Building the Kantorovich potential of five atoms on 10 sites of a simple cubic lattice

A finite lattice model has five atoms, at most one per site. The sites are A (1,0,0), B (0,1,0), C (1,1,0), D (1,0,1), E (0,1,1), F (1,1,1), G (2,1,1), H (1,1,2), J (2,1,2), K (3,1,2). The soft-core pair energy 200/(1 + r⁶/27) is rounded to w = 193, 154, 100, 59, 36, 22, 10, 7, 5, 2 at squared distances r² = 1, 2, 3, 4, 5, 6, 8, 9, 10, 13. The mean occupations are ρ = A 0.3, B 0.2, C 0.3, D 0.4, E 0.3, F 0.5, G 0.7, H 0.7, J 0.9, K 0.7. A plan is a mixture of configurations (lists of occupied sites) with these means, and V is the least mean repulsion of any plan. No quantum state with these occupations has less.

The pair energies are
    B   C   D   E   F   G   H   J   K
A 154 193 193 100 154 100  36  22   7
B     193 100 193 154  36  36  10   2
C         154 154 193 154  59  36  10
D             154 193 154 154 100  22
E                 193  59 154  36   5
F                     193 193 154  36
G                         154 193 154
H                             193  59
J                                 193

Given any potential u on the sites, call a configuration's repulsion minus its sum of u its net energy. If c is the lowest of the 252 net energies, averaging gives V ≥ c + Σ u_i ρ_i. Start from the Hartree potential Σ_{j≠i} w_ij ρ_j, rounded: u = A 393, B 340, C 489, D 588, E 458, F 704, G 649, H 563, J 553, K 357. The lowest is CDFHK, with c = 1073 − 489 − 588 − 704 − 563 − 357 = −1628, so V ≥ −1628 + 2653.2 = 1025.2.

If every lowest configuration has at most k atoms in a set S, but ρ(S) > k, raising u on S by δ gains δ(ρ(S) − k), until a fuller configuration ties. Each step scans many sets for an S with a large gain. It lists the configurations that are lowest, then one that ties with them soonest and its present net energy. A site written twice counts double, and is raised by 2δ.
1. S = HJ has ρ = 1.6 but gets 1 from CDFHK. CDHJK has 2 there, at 980 − 489 − 588 − 563 − 553 − 357 = −1570, so δ = 58. Now u = (393, 340, 489, 588, 458, 704, 649, 621, 611, 357), c = −1686, V ≥ 1060.
2. S = GJK has ρ = 2.3 but gets at most 2 from CDFHK, CDHJK. AEGJK has 3 there, at 869 − 393 − 458 − 649 − 611 − 357 = −1599, so δ = 87. Now u = (393, 340, 489, 588, 458, 704, 736, 621, 698, 444), c = −1860, V ≥ 1086.1.
3. S = FGHJK has ρ = 3.5 but gets 3 from AEGJK, CDHJK. CFHJK has 4 there, at 1126 − 489 − 704 − 621 − 698 − 444 = −1830, so δ = 30. Now u = (393, 340, 489, 588, 458, 734, 766, 651, 728, 474), c = −1950, V ≥ 1101.1.
4. S = ACDFG has ρ = 2.2 but gets 2 from AEGJK, CDHJK, CFHJK. AFGHK has 3 there, at 1086 − 393 − 734 − 766 − 651 − 474 = −1932, so δ = 18. Now u = (411, 340, 507, 606, 458, 752, 784, 651, 728, 474), c = −1986, V ≥ 1104.7.
5. S = DFGJ has ρ = 2.5 but gets 2 from AEGJK, AFGHK, CDHJK, CFHJK. DEGJK has 3 there, at 1070 − 606 − 458 − 784 − 728 − 474 = −1980, so δ = 6. Now u = (411, 340, 507, 612, 458, 758, 790, 651, 734, 474), c = −1998, V ≥ 1107.7.
6. S = ADFJ has ρ = 2.1 but gets 2 from AEGJK, AFGHK, CDHJK, CFHJK, DEGJK, EFGJK. CDFJK has 3 there, at 1091 − 507 − 612 − 758 − 734 − 474 = −1994, so δ = 4. Now u = (415, 340, 507, 616, 458, 762, 790, 651, 738, 474), c = −2006, V ≥ 1108.1.
7. S = GHJ has ρ = 2.3 but gets at most 2 from AEGJK, AFGHK, CDFJK, CDHJK, CFHJK, DEGJK, EFGJK. AEGHJ has 3 there, at 1047 − 415 − 458 − 790 − 651 − 738 = −2005, so δ = 1. Now u = (415, 340, 507, 616, 458, 762, 791, 652, 739, 474), c = −2008, V ≥ 1108.4.
8. S = ADFJ has ρ = 2.1 but gets 2 from AEGHJ, AEGJK, AFGHK, BDGHJ, CDHJK, CFHJK, DEGJK, EFGJK. CDFJK has 3 there, at 1091 − 507 − 616 − 762 − 739 − 474 = −2007, so δ = 1. Now u = (416, 340, 507, 617, 458, 763, 791, 652, 740, 474), c = −2010, V ≥ 1108.5.
9. S = ACDFGGHJJK has ρ = 6.1 but gets 6 from AEGHJ, AEGJK, AFGHK, BDGHJ, CDFJK, CDHJK, CFHJK, DEGJK, EFGJK. DFGJK has 7 there, at 1392 − 617 − 763 − 791 − 740 − 474 = −1993, so δ = 17. Now u = (433, 340, 524, 634, 458, 780, 825, 669, 774, 491), c = −2112, V ≥ 1110.2.

The lowest configurations can now be mixed into ρ, and such a plan attains the bound:
probability | configuration | repulsion | sum of u
0.3 | CFHJK | 193 + 59 + 36 + 10 + 193 + 154 + 36 + 193 + 59 + 193 = 1126 | 3238
0.2 | BDGHJ | 100 + 36 + 36 + 10 + 154 + 154 + 100 + 154 + 193 + 193 = 1130 | 3242
0.1 | AEGHJ | 100 + 100 + 36 + 22 + 59 + 154 + 36 + 154 + 193 + 193 = 1047 | 3159
0.1 | AEGJK | 100 + 100 + 22 + 7 + 59 + 36 + 5 + 193 + 154 + 193 = 869 | 2981
0.1 | AFGHK | 154 + 100 + 36 + 7 + 193 + 193 + 36 + 154 + 154 + 59 = 1086 | 3198
0.1 | DEGJK | 154 + 154 + 100 + 22 + 59 + 36 + 5 + 193 + 154 + 193 = 1070 | 3182
0.1 | DFGJK | 193 + 154 + 100 + 22 + 193 + 154 + 36 + 193 + 154 + 193 = 1392 | 3504
Hence V = 0.3·1126 + 0.2·1130 + 0.1·1047 + 0.1·869 + 0.1·1086 + 0.1·1070 + 0.1·1392 = 1110.2, which is 215.73 below the mean field, Σ_{i<j} w_ij ρ_i ρ_j = 1325.93. Relative to that 215.73, the gap was 39% initially, 11% after step 2, 1.2% after step 5, 0.83% after step 7 and 0.79% after step 8.